Squares of differential operators for a quartic dispersion

(a) On the line, with p = −i d/dx, let H = p⁴ + (1/2)px²p + 4x². Enclose E₀, the infimum of ⟨H⟩.
(b) As in (a), with H = p⁴ + px²p + 4x².

Bounds are rounded outwards (lower ones down, upper ones up). Gaps and percentages come from the rounded numbers as printed.

(a) H is real, so take ψ real. Products are reduced by parts: ∫fψψ′ = −½∫f′ψ², ∫fψ′ψ″ = −½∫f′ψ′² and ∫fψψ″ = ∫(½f″ψ² − fψ′²).

The squares
  ‖ψ″ + (5/6)ψ‖² = ⟨p⁴ − (5/3)p² + 25/36⟩
  (1/2)‖xψ′‖² = ⟨(1/2)px²p⟩
  (5/3)‖ψ′ + (3/2)xψ‖² = ⟨(5/3)p² + (15/4)x² − 5/2⟩
  (1/4)‖xψ‖² = ⟨(1/4)x²⟩
add up to ⟨H − 65/36⟩, so E₀ ≥ 65/36 > 1.805.

Mixing xψ′ into the squares does better:
  ‖ψ″ + (2/3)xψ′ + ψ‖² = ⟨p⁴ + (4/9)px²p − (8/3)p² + 1/3⟩
  (1/18)‖xψ′‖² = ⟨(1/18)px²p⟩
  (8/3)‖ψ′ + (39/32)xψ‖² = ⟨(8/3)p² + (507/128)x² − 13/4⟩
  (5/128)‖xψ‖² = ⟨(5/128)x²⟩
These add up to ⟨H − 35/12⟩, so E₀ ≥ 35/12 > 2.916.

The state e^(−x²/2) has ⟨p⁴⟩ = 3/4, ⟨px²p⟩ = 3/4 and ⟨x²⟩ = 1/2, so E₀ ≤ 3/4 + 3/8 + 2 = 25/8 = 3.125.

So 2.916 ≤ E₀ ≤ 3.125, a gap of 7.4% of the height above the least value of H's Weyl symbol (2.83). Numerically (uncertified) E₀ ≈ 3.0843. On the same scale the lower bounds 1.805 and 2.916 miss it by 45% and 5.9%, and the upper by 1.4%.

(b) The squares
  ‖ψ″ + (5/6)ψ‖² = ⟨p⁴ − (5/3)p² + 25/36⟩
  ‖xψ′‖² = ⟨px²p⟩
  (5/3)‖ψ′ + (3/2)xψ‖² = ⟨(5/3)p² + (15/4)x² − 5/2⟩
  (1/4)‖xψ‖² = ⟨(1/4)x²⟩
add up to ⟨H − 65/36⟩, so E₀ ≥ 65/36 > 1.805.

Mixing xψ′ into the squares does better:
  ‖ψ″ + xψ′ + ψ‖² = ⟨p⁴ + px²p − 3p²⟩
  3‖ψ′ + (17/15)xψ‖² = ⟨3p² + (289/75)x² − 17/5⟩
  (11/75)‖xψ‖² = ⟨(11/75)x²⟩
These add up to ⟨H − 17/5⟩, so E₀ ≥ 17/5 = 3.4.

The state e^(−x²/2) has ⟨p⁴⟩ = 3/4, ⟨px²p⟩ = 3/4 and ⟨x²⟩ = 1/2, so E₀ ≤ 3/4 + 3/4 + 2 = 7/2 = 3.5.

So 3.400 ≤ E₀ ≤ 3.500, a gap of 3.4% of the height above the least value of H's Weyl symbol (2.97). Numerically (uncertified) E₀ ≈ 3.4744. On the same scale the lower bounds 1.805 and 3.400 miss it by 56% and 2.5%, and the upper by 0.86%.